Two-electron density-matrix bounds for the methaniminium ion (H₂CNH₂⁺), (12e, 12o)

The model geometry is planar C2v, with these bond lengths in Å: C–N 1.28; C–H1, C–H2 1.09; N–H3, N–H4 1.02. Angles: H1–C–N 120°, H3–N–C 122°. H is the Coulomb Hamiltonian of 12 electrons in the 12 natural orbitals of a ¹A₁ CASSCF/def2-SVP solution, with 2 inner orbitals (2 a₁) kept full. This finite model is defined by its integrals in double precision, and its lower bounds say nothing about the continuum.

Orbitals (C2v labels; main atomic weights):
1 (a₁): σ(C–N); N 2s 37%, C 2s 33%
2 (a₁): σ(C–H, N–H); N 2s 23%, H1/H2 1s 21%, C 2s 17%
3 (b₂): σ(C–H); C 2p 47%, H1/H2 1s 25%
4 (b₂): σ(N–H); N 2p 45%, H3/H4 1s 28%
5 (a₁): σ(C–N); N 2p 50%, C 2p 30%
6 (b₁): π(C–N); N 2p 68%, C 2p 32%
7 (b₁): π*(C–N); C 2p 62%, N 2p 31%
8 (a₁): σ*(C–N); C 2s 42%, N 2p 21%, H1/H2 1s 13%
9 (b₂): σ*(N–H); H3/H4 1s 58%, N 2p 31%
10 (a₁): σ*(N–H); H3/H4 1s 56%, N 2s 28%
11 (b₂): σ*(C–H); H1/H2 1s 58%, C 2p 34%
12 (a₁): σ*(C–N, C–H); H1/H2 1s 42%, C 2p 34%

The determinant Φ with occupations |222222000000⟩ lies at −94.3132 hartree. E is H's lowest singlet eigenvalue, in millihartree (mEh) from there, and −E will be called the correlation energy. How closely does each positivity condition bound E, and what does it forbid?

Energy bounds are rounded outwards (lower ones down, upper ones up). The gaps and percentages that follow come from the printed numbers, and are rounded down where marked ≥.

⟨H⟩ is linear in the one- and two-electron density matrices (the moments), so its minimum under conditions that every state obeys is a lower bound, here certified in interval arithmetic. The minimizing moments are called the optimum. With annihilators a, occupations n = a†a and their total N, ⟨B†B⟩ ≥ 0 for any linear combination B of monomials aa (D), a†a† (Q) or a†a (G). For aaa (T1) or a†aa (T2), the three-electron terms cancel in ⟨B†B + BB†⟩ ≥ 0. The moments are spin-invariant, and obey the sum rules ⟨X(N − 12)⟩ = ⟨XS_z⟩ = 0 for X = 1 or a†a. So the 12 electrons form 21 singlet and 45 triplet pairs, as do the 12 holes. The 1,710 distinct moments fill blocks of these sizes.
operators | A₁ | A₂ | B₁ | B₂
D, Q, spin 0 | 34 | 8 | 12 | 24
D, Q, spin 1 | 22 | 8 | 12 | 24
G, spin 0 | 56 | 16 | 24 | 48
G, spin 1 | 56 | 16 | 24 | 48
T1, spin 1/2 | 190 | 96 | 106 | 180
T1, spin 3/2 | 62 | 48 | 42 | 68
T2, spin 1/2 | 576 | 288 | 320 | 544
T2, spin 3/2 | 252 | 144 | 148 | 248

H couples Φ by V = 165 mEh to a function with occupations |222220200000⟩ that lies Δ = 944 above it, so those two alone reach about Δ/2 − √(V² + Δ²/4) = −28. Full CI (58,096 ¹A₁ functions) gives a state Ψ with the leading weights |222222000000⟩ 0.924, |222220200000⟩ 0.018, |222211110000⟩ 0.0045, |122221110000⟩ 0.0024, |222022002000⟩ 0.0023, |222211100001⟩ 0.0022 and occupations 1.986, 1.981, 1.979, 1.976, 1.976, 1.943, 0.058, 0.022, 0.021, 0.020, 0.019, 0.018. Ψ proves E ≤ −164.293 and is numerically exact, so a lower bound's gap to that is its own slack. Among cheaper upper bounds, CISD (229 functions) gives −153.1, CISDT (1,659 functions) gives −153.9 and CISDTQ (7,454 functions) gives −163.90.

In the ladder, Pauli caps each spin orbital at one electron. An eigenvalue is the least value of a condition's mean square over B with coefficients of norm 1, and the last column has those below −10⁻⁵ of the next two conditions, at each optimum.
conditions | E ≥ | gap | gap over −E | seconds | eigenvalues
D | −12711 | 12546.707 | 7637% | 1.6 | Q −4.8, G −29
D+Pauli | −9275 | 9110.707 | 5545% | 1.7 | Q −1.0, G −8.1
DQ | −4405 | 4240.707 | 2581% | 1.7 | G −5.0, T1 −0.50
DG | −205.0 | 40.707 | 25% | 2.4 | Q −0.041, T1 −0.040
DQG | −197.1 | 32.807 | 20% | 2.6 | T1 −0.0093, T2 −0.015
DQG+T1 | −175.40 | 11.107 | 6.8% | 7.1 | T2 −0.0040
DQG+T2 | −165.044 | 0.751 | 0.46% | 70 | –
DQG+T1+T2 | −165.044 | 0.751 | 0.46% | 64 | –

D alone lets orbital 2 [σ(C–H, N–H)] hold 5.27 electrons, and Pauli closes 27% of the D gap.

The D+Pauli optimum violates Q, for example on orbitals 1 [σ(C–N)] and 4 [σ(N–H)]. For B = a†₁↑a†₄↑, B†B = (1−n₁↑)(1−n₄↑) = 1 − n₁↑ − n₄↑ + n₁↑n₄↑ has the rounded mean 0.000 in Ψ, but −0.790 in that optimum. In all, Q closes 53% of the D+Pauli gap. Imposing this inequality alone gives E ≥ −9211, or 1.3% of the gain from Q. All of Q on these 2 orbitals gives E ≥ −9161, or 2.3% of that gain.

The DQ optimum violates G, for example on orbitals 6 [π(C–N)] and 7 [π*(C–N)]. For B = a†₆↑a₇↑, B†B = (1−n₆↑)n₇↑ = n₇↑ − n₆↑n₇↑ has the mean 0.027 in Ψ, but −2.000 in that optimum. In all, G closes 99.2% of the DQ gap. Imposing this inequality alone gives E ≥ −4368, or 0.9% of the gain from G. All of G on these 2 orbitals gives E ≥ −4361, or 1.0% of that gain.

The DG optimum violates Q, for example on orbitals 4 [σ(N–H)], 6 [π(C–N)] and 7 [π*(C–N)]. Take B₁ = a†₇↑a†₇↓, B₂ = a†₆↑a†₆↓ and B₃ = a†₄↑a†₄↓.
rounded mean of | Ψ | DG
B₁†B₁ = (1−n₇↑)(1−n₇↓) = 1 − n₇↑ − n₇↓ + n₇↑n₇↓ | 0.962 | 0.960
B₂†B₂ = (1−n₆↑)(1−n₆↓) = 1 − n₆↑ − n₆↓ + n₆↑n₆↓ | 0.020 | 0.025
B₃†B₃ = (1−n₄↑)(1−n₄↓) = 1 − n₄↑ − n₄↓ + n₄↑n₄↓ | 0.004 | 0.008
B₁†B₂ = a₇↓a₇↑a†₆↑a†₆↓ = a†₆↑a†₆↓a₇↓a₇↑ | −0.136 | −0.145
B₁†B₃ = a₇↓a₇↑a†₄↑a†₄↓ = a†₄↑a†₄↓a₇↓a₇↑ | −0.004 | −0.022
B₂†B₃ = a₆↓a₆↑a†₄↑a†₄↓ = a†₄↑a†₄↓a₆↓a₆↑ | 0.001 | −0.017
For B = B₁ + 4B₂ + 4B₃, the last column gives ⟨B†B⟩ = 0.960 + 16×0.025 + 16×0.008 − 8×0.145 − 8×0.022 − 32×0.017 = −0.392, against 0.258 in Ψ. In all, Q closes 19% of the DG gap. Imposing this 3×3 block alone gains next to nothing. All of Q on these 3 orbitals gains next to nothing.

The DQG optimum violates T1, for example on orbitals 2 [σ(C–H, N–H)], 6 [π(C–N)] and 7 [π*(C–N)]. Take B₁ = a₇↑a₂↓a₂↑ and B₂ = a₇↑a₆↓a₆↑ (braces are anticommutators).
rounded mean of | Ψ | DQG
{B₁†, B₁} = n₂↑n₂↓n₇↑ + (1−n₂↑)(1−n₂↓)(1−n₇↑) = 1 − n₂↑ − n₂↓ − n₇↑ + n₂↑n₂↓ + n₂↑n₇↑ + n₂↓n₇↑ | 0.0284 | 0.0248
{B₂†, B₂} = n₆↑n₆↓n₇↑ + (1−n₆↑)(1−n₆↓)(1−n₇↑) | 0.0013 | −0.0002
{B₁†, B₂} = [n₇↑ + (1−n₇↑)]a†₂↑a†₂↓a₆↓a₆↑ = a†₂↑a†₂↓a₆↓a₆↑ | 0.0034 | 0.0087
The last column's −0.0002 for B₂ is already impossible, and the cross term makes it worse. For B = B₁ − 2B₂, ⟨B†B + BB†⟩ = 0.0248 − 4×0.0002 − 4×0.0087 = −0.0108, against 0.0200 in Ψ. In all, T1 closes 66% of the DQG gap. Imposing this 2×2 block alone gains next to nothing. All of T1 on these 3 orbitals gains next to nothing.

The DQG optimum violates T2, for example on orbitals 2 [σ(C–H, N–H)], 6 [π(C–N)] and 12 [σ*(C–N, C–H)]. Take B₁ = a†₂↓a₁₂↓a₆↑ and B₂ = a†₆↓a₁₂↓a₂↑.
rounded mean of | Ψ | DQG
{B₁†, B₁} = (1−n₂↓)n₆↑n₁₂↓ + n₂↓(1−n₆↑)(1−n₁₂↓) = n₂↓ − n₂↓n₆↑ − n₂↓n₁₂↓ + n₆↑n₁₂↓ | 0.0285 | 0.0300
{B₂†, B₂} = n₂↑(1−n₆↓)n₁₂↓ + (1−n₂↑)n₆↓(1−n₁₂↓) | 0.0066 | 0.0011
{B₁†, B₂} = −[n₁₂↓ + (1−n₁₂↓)]a†₆↑a†₆↓a₂↓a₂↑ = −a†₆↑a†₆↓a₂↓a₂↑ | −0.0034 | −0.0087
In the last column the cross term's size exceeds the Cauchy–Schwarz limit √(0.0300×0.0011) = 0.0057. For B = B₁ + 3B₂, ⟨B†B + BB†⟩ = 0.0300 + 9×0.0011 − 6×0.0087 = −0.0123, against 0.0675 in Ψ. In all, T2 closes 98% of the DQG gap. Imposing this 2×2 block alone gains next to nothing. All of T2 on these 3 orbitals gains next to nothing.

T2 closes 93% of the DQG+T1 gap. Its eigenvalue −0.0040 at that optimum belongs to B = 0.33 n₁₁↑a₃↑ + 0.27 n₁₁↓a₃↑ − 0.25 a†₃↓a₄↓a₄↑ + 0.21 n₁₁↑a₄↑ − 0.20 n₉↑a₄↑ + …

The optima's moments, here and above, are uncertified. In this selection, n with no arrow counts both spins, and S is an orbital's spin.
rounded mean of | Ψ | DQG+T1+T2 | DQG+T1 | DQG | DQ
n₁ | 1.986 | 1.986 | 1.985 | 1.978 | 1.000
n₂ | 1.981 | 1.981 | 1.980 | 1.973 | 1.000
n₃ | 1.979 | 1.979 | 1.977 | 1.976 | 1.000
n₄ | 1.976 | 1.976 | 1.971 | 1.972 | 1.000
n₅ | 1.976 | 1.975 | 1.972 | 1.974 | 1.000
n₆ | 1.943 | 1.942 | 1.939 | 1.931 | 1.000
n₇ | 0.058 | 0.059 | 0.064 | 0.070 | 1.000
n₈ | 0.022 | 0.022 | 0.025 | 0.026 | 1.000
n₉ | 0.021 | 0.021 | 0.023 | 0.026 | 1.000
n₁₀ | 0.020 | 0.021 | 0.025 | 0.025 | 1.000
n₁₁ | 0.019 | 0.019 | 0.020 | 0.025 | 1.000
n₁₂ | 0.018 | 0.018 | 0.019 | 0.024 | 1.000
a†₇↑a†₇↓a₆↓a₆↑ | −0.136 | −0.136 | −0.136 | −0.138 | −0.275
a†₉↑a†₉↓a₄↓a₄↑ | −0.049 | −0.050 | −0.054 | −0.055 | −0.179
a†₁₁↑a†₁₁↓a₃↓a₃↑ | −0.046 | −0.046 | −0.053 | −0.055 | −0.177
S₆·S₇ | −0.008 | −0.008 | −0.008 | −0.008 | 1.867
S₅·S₈ | −0.004 | −0.004 | −0.005 | −0.006 | 0.760

So −165.044 ≤ E ≤ −164.293. CISD provably holds at least 153.1/197.1 ≥ 77.6% of the correlation energy by DQG, and 153.1/165.044 ≥ 92.7% by DQG+T1+T2.